Delsarte–Yudin and Cohn–Woo three-point bounds for 10 particles on the sphere S⁷ with the Riesz repulsion 1/r⁵

N = 10 classical particles lie on the unit sphere in ℝ⁸, and r is the chord between two. The energy E sums 1/r⁵ over all 45 pairs, and E₀ is its minimum.

Bounds are rounded outwards (lower ones down, upper ones up). The percentages that pairs and triples leave or close come from the printed bounds.

With t = x·y = 1 − r²/2, a pair has f(t) = 1/(2 − 2t)^(5/2). The zonal polynomials of S⁷ are P₁ = t, P₂ = (8t² − 1)/7, P₃ = (10t³ − 3t)/7, P₄ = (40t⁴ − 20t² + 1)/21, … By the addition theorem, each structure factor S_k = 1 + (1/5) Σ_pairs P_k(t) is a sum of squares. For h = Σ c_k P_k,
E = 50 c₀ − 5 h(1) + Σ_pairs (f − h) + 5 Σ_(k≥1) c_k S_k,
so E₀ ≥ 50 c₀ − 5 h(1) if h ≤ f and c₁, c₂, … ≥ 0.

Where should h touch f? The uniform moments are ⟨t^j⟩ = 0, 1/8, 0, … If S₁ to S_m vanished, a particle's 9 partners would have Σ t^j = 10⟨t^j⟩ − 1 = −1, 1/4, −1, … up to j = m. Rule m, the Gauss or Radau quadrature for these sums, puts w partners at each root t of a polynomial. As f's derivatives are nonnegative, its Hermite interpolant there is an h ≤ f. Each has c_k ≥ 0, and proves E₀ ≥ 5 Σ w f. The last column is the rule's own 1 + Σ w P_(m+1)(t), which no real configuration can make negative. All entries are calculated from the unrounded t and w.
m | polynomial | t (w) | f(t) | lower bound | S_(m+1)
1 | 9t + 1 | −1/9 (9) | 0.1358 | 6.112 | −0.16
2 | (t + 1)(32t + 3) | −1 (0.17), −3/32 (8.83) | 0.03125, 0.1413 | 6.263 | 1.2
At m = 3, 4t² + 28t + 3 has a root outside (−1, 1). Rule 2 has S₄ = 1.5, S₅ = 0.64, S₆ = 1.0, S₇ = 0.94, S₈ = 1.2, and nothing negative up to k = 14, so by duality those degrees add nothing.

For an explicit h of degree 2, round the nodes to −1, −0.1, −0.1 (doubled where h is tangent). Calculated unrounded and shown to 4 decimals, f's divided differences are
order 0: 0.0313, 0.1393, 0.1393
order 1: 0.1201, 0.3166
order 2: 0.2184
h = 0.0313 + 0.1201(t + 1) + 0.2184(t + 1)(t + 0.1)
= 0.1731 + 0.3603t + 0.2184t²
= 0.2004 + 0.3603 P₁ + 0.1911 P₂.
Here f − h = (t + 1)(t + 0.1)² f⁽³⁾(ξ)/6 ≥ 0, h(1) = 0.7518 and E₀ ≥ 6.26.

Could real particles follow rule 2? Call its shells A, B. The polynomials ℓ_a = Σ ℓ_ak P_k that are 1 on shell a and 0 on the others are −0.1034 − 1.1034 P₁, 1.1034 + 1.1034 P₁. Sums of their products would be uniform averages, so a pair in shell c, at t, would carry 10 Σ ℓ_ak ℓ_bk P_k(t)/n_k − ℓ_a(1)δ_bc − ℓ_b(1)δ_ac triangles with the other sides a and b, where n_k = 1, 8 counts harmonics. The table uses the unrounded t and ℓ.
ab on c | Gram determinant | count
AA on A | −4 | 0.999
AB on A | −1.196 | −1.826
BB on A | −0.035 | 10.654
AA on B | −1.196 | −0.036
AB on B | −0.035 | 0.208
BB on B | 0.972 | 7.62
The count is negative for AB on A and AA on B. The count is positive, although a negative determinant forbids the triangle, for AA on A, BB on A and AB on B.

For three distinct particles x, y, z let u = x·y, v = x·z, p = y·z − uv and q = (1 − u²)(1 − v²). The zonal polynomials of the azimuths about x become Q₀ = 1, Q₁ = p, Q₂ = (7p² − q)/6, Q₃ = (3p³ − pq)/2, Q₄ = (33p⁴ − 18p²q + q²)/16, Q₅ = (143p⁵ − 110p³q + 15pq²)/48, … Averaged over triples, M_k[i, j] = 8⟨u^i v^j Q_k⟩ + ⟨u^(i+j) (1 − u²)^k⟩ is positive semidefinite, by the same addition theorem, and the Gram determinant requires q ≥ p². A semidefinite program adds this up to total degree D, and interval arithmetic verifies its bound.
D | moments | nearest shells t (w) with w > 0.06, uncertified | lower bound | seconds
4 | 10 | −1 (0.2), −0.24 (0.9), −0.08 (7.9) | 6.301 | 0.07
6 | 22 | −0.84 (0.3), −0.11 (7.1), 2×10⁻⁵ (1.7) | 6.3323 | 0.3
8 | 40 | −0.86 (0.2), −0.26 (1.7), −0.06 (7.1), 0.15 (0.1) | 6.3756 | 0.4
10 | 66 | −1 (0.1), −0.16 (5.2), −0.01 (3.6) | 6.3834 | 0.9
12 | 101 | −1 (0.1), −0.98 (0.1), −0.17 (4.6), −0.02 (4.1), 0.09 (0.2) | 6.3836 | 3.8
14 | 146 | −0.96 (0.1), −0.21 (1), −0.13 (5), 0.01 (2.8) | 6.3848 | 17

The best of 1000 numerical descents has, numerically, 2 kinds of site (8 + 2). Its pairs lie at t = −1 (×1), −1/7 (×28), 0 (×16), where f = 0.03125, 0.1266, 0.1768. Its verified energy gives 6.3848 ≤ E₀ ≤ 6.4046. Pairs alone leave 2.2% of the upper bound. Triples close 26.8% of that at D = 4, 48.9% at D = 6, 79.5% at D = 8, 85.0% at D = 10, 85.2% at D = 12 and 86.0% at D = 14, leaving 0.31%.

At D = 8 the gain over pairs (uncertified) falls to 23% without M₁ and 21% without M₂. It stays above 95% without any one of q ≥ p², M₀, M₃ and M₄. At D = 14, S₁ to S₄ are 0.0017, 0.035, 1.2, 1.4 in the relaxed optimum and 0, 0.073, 1.1, 1.5 in the trial. On the trial, the certificate's slack comes from M₂ (92%), penalized triangles (8%) and smaller terms (under 1%). No pair's slack can exceed the gap, so interval bounds on it show that a ground state has every r in [0.69, 0.77] or [0.99, 2].